Is there a complete gap above band 8 of a body-centred cubic lattice with space group Ia3̄d?

An atom in the infinite continuum has H = −∇² + V with

V = −6 (sin 2x cos y sin z + cyclic).

Lengths are in units of a/2π and energies of (2πħ/a)²/2m, for a cube of side a. Reciprocal vectors G = (h, j, l) have integer entries with h + j + l even, and |G|² = h² + j² + l². Bound Δ = min E₉(k) − max E₈(k), over the whole Brillouin zone of the primitive cell. “+ cyclic” adds the two images, under x → y → z → x, of all the terms before it in its sum.

Bounds are rounded outwards (lower ones down, upper ones up), and squared distances are rounded up. Percentages and bounds on Δ come from the printed numbers, unless marked “before rounding” or “by slope”.

Term by term V ≥ −(6×3) = −18, and subdividing the cell proves V ≥ v = −9.01. Treated as separate oscillators (uncertified), the wells give Δ ≈ 5.5.

well at (in units of π) | per primitive cell | V | curvatures κ | quanta √(2κ) | lowest level
(1/4, 1/4, 1/4) | 8 | −9.00 | 15.0, 15.0, 24.0 | 5.48, 5.48, 6.93 | −0.06

Symmetry and time reversal leave 1/48 of the zone, a tetrahedron with corners Γ = (0, 0, 0), N = (1/2, 1/2, 0), P = (1/2, 1/2, 1/2) and H = (1, 0, 0), where |k|² ≤ 1. Plane waves up to a cutoff give upper bounds. On the rest H(k) ≥ d(G) = (|G| − |k|max)² − 9.01. If every d exceeds 1.7, subtracting Σ V|G⟩⟨G|V/(d − 1.7) over them (Schur) gives a lower matrix, whose levels below 1.7 are lower bounds at every k. Where a coarse search puts the edges, the two matrices give:

G² up to | waves | least d | E₈ at H | E₉ at Γ
4 | 19 | (√6 − 1.00)² − 9.01 ≈ −6.9 | ≤ 2.44, no lower bound | ≤ 3.51, no lower bound
10 | 79 | (√12 − 1.00)² − 9.01 ≈ −2.9 | ≤ 0.30, no lower bound | ≤ 1.59, no lower bound
16 | 141 | (√18 − 1.00)² − 9.01 ≈ 1.5 | ≤ 0.02, no lower bound | ≤ 1.45, no lower bound
26 | 321 | (√30 − 1.00)² − 9.01 ≈ 11.0 | [−0.319, −0.256] | [1.300, 1.323]
34 | 429 | (√36 − 1.00)² − 9.01 ≈ 16.0 | [−0.290, −0.277] | [1.3131, 1.3158]

With 429 waves, the symmetry points and corners show that Δ ≤ 1.32 + 0.29 = 1.61:

k | levels for V = 0 | lower bands, roughly | E₈ | E₉
Γ | 0, 2 (×12) | −2.3, −1.9, −1.3, −1.3, −1.3, −1.1, −1.1 | [−1.09, −1.07] | [1.31, 1.32]
N | 1/2 (×2), 3/2 (×4), 5/2 (×4) | −2.0, −2.0, −1.7, −1.7, −1.2, −1.2, −0.7 | [−0.71, −0.69] | [1.46, 1.48]
P | 3/4 (×4), 11/4 (×12) | −1.9, −1.9, −1.9, −1.9, −0.9, −0.9, −0.9 | [−0.92, −0.90] | [1.54, 1.57]
H | 1 (×6), 3 (×8) | −1.7, −1.7, −1.7, −1.7, −1.7, −1.7, −0.3 | [−0.29, −0.27] | [1.51, 1.54]

In between, use that H(k) − |k|² is affine in k. Cut the domain into eight cells and freeze the eight lowest states of each centre. Their top Ritz value is at least E₈ and convex in k, so the corners prove E₈ ≤ −0.24:

corners (worst 6 cells) | top Ritz value there
(7/8, 0, 0), (7/8, 1/8, 0), (7/8, 1/8, 1/8), H | −0.29, −0.31, −0.32, −0.24
(3/4, 0, 0), (3/4, 1/4, 0), (3/4, 1/4, 1/4), (7/8, 1/8, 1/8) | −0.29, −0.41, −0.46, −0.32
(3/4, 0, 0), (7/8, 1/8, 0), (7/8, 1/8, 1/8), (7/8, 0, 0) | −0.34, −0.31, −0.31, −0.29
(3/4, 0, 0), (3/4, 1/4, 0), (7/8, 1/8, 1/8), (7/8, 1/8, 0) | −0.32, −0.42, −0.32, −0.31
(1/2, 0, 0), (3/4, 1/4, 0), (3/4, 1/4, 1/4), (3/4, 0, 0) | −0.50, −0.40, −0.40, −0.32
(1/2, 0, 0), N, P, (3/4, 1/4, 1/4) | −0.34, −0.57, −0.67, −0.45

For E₉, cut the domain afresh, and in each cell add to the lower matrix a large multiple of the projector on the centre's eight lowest states. That has rank eight, so the least eigenvalue μ is still at most E₉. For any point c, μ − |k − c|² is concave in k, so its least value at the corners bounds the whole cell. With rounded entries this gives E₉ ≥ 1.18:

corners (worst 6 cells) | μ there | c | squared distance to c | least difference
(1/2, 0, 0), N, (3/4, 1/4, 1/4), H | 1.26, 1.39, 1.39, 1.26 | (0.75, 0.12, 0) | 0.08, 0.21, 0.08, 0.08 | 1.18
(1/2, 0, 0), N, (1/2, 1/4, 1/4), (3/4, 1/4, 1/4) | 1.22, 1.40, 1.41, 1.37 | (0.5, 0.07, 0) | 0.01, 0.19, 0.10, 0.16 | 1.21
(1/4, 1/4, 0), N, (1/4, 1/4, 1/4), (1/2, 0, 0) | 1.33, 1.40, 1.37, 1.24 | (0.49, 0.09, 0.01) | 0.09, 0.17, 0.15, 0.01 | 1.22
(1/4, 1/4, 1/4), N, (1/2, 1/4, 1/4), (1/2, 0, 0) | 1.38, 1.38, 1.41, 1.23 | (0.5, 0.1, 0) | 0.15, 0.16, 0.09, 0.01 | 1.22
Γ, (1/4, 1/4, 0), (1/4, 1/4, 1/4), (1/4, 0, 0) | 1.24, 1.33, 1.35, 1.28 | (0.05, 0.05, 0.05) | 0.01, 0.09, 0.12, 0.05 | 1.23
(1/4, 0, 0), (1/4, 1/4, 0), (1/4, 1/4, 1/4), (1/2, 0, 0) | 1.28, 1.33, 1.36, 1.30 | (0.34, 0.04, 0.04) | 0.02, 0.06, 0.10, 0.03 | 1.26

Conversely, E₈ ≥ −0.290 at H and E₉ ≤ 1.313 at (1/4, 0, 0), so Δ ≤ 1.603. The slack is the distance to that, as a share of its size. Now bisect the worst cell repeatedly, each half keeping its parent's bound if that is better. Here the corner values and distances aren't rounded. For comparison, the last column uses only that √(E + 9.01) has slope at most 1 in k, with at least as many cells.

cells | max E₈ ≤ | min E₉ ≥ | Δ ≥ | slack | time | Δ ≥, by slope
1 + 1 | 0.27 | 0.76 | 0.49 | 69% | 0.1 s | −4.94
8 + 8 | −0.24 | 1.18 | 1.42 | 11% | 1.4 s | −1.79
40 + 40 | −0.277 | 1.299 | 1.576 | 1.7% | 7.8 s | −0.28
40 + 200 | −0.277 | 1.309 | 1.586 | 1.1% | 33 s | 0.62

So 1.586 ≤ Δ ≤ 1.603, and the gap is complete. Before rounding, the cutoff's uncertainty in the two levels behind the upper bound makes up nearly all of this interval. Discarding the cells whose bounds rule them out puts the maximum within 0.22 of H, up to symmetry. The oscillator estimate is about 3.4 to 3.5 times the gap.

The same proof at other depths gives:

V scaled by | max E₈ | min E₉ | Δ
0.25 | [2.80, 2.81] | [2.13, 2.14] | [−0.68, −0.66]
0.5 | [2.07, 2.09] | [2.14, 2.15] | [0.05, 0.08]
0.75 | [0.98, 0.99] | [1.87, 1.88] | [0.88, 0.90]
1 | [−0.290, −0.277] | [1.309, 1.313] | [1.586, 1.603]

The gap opens between 0.25 and 0.5 times this depth.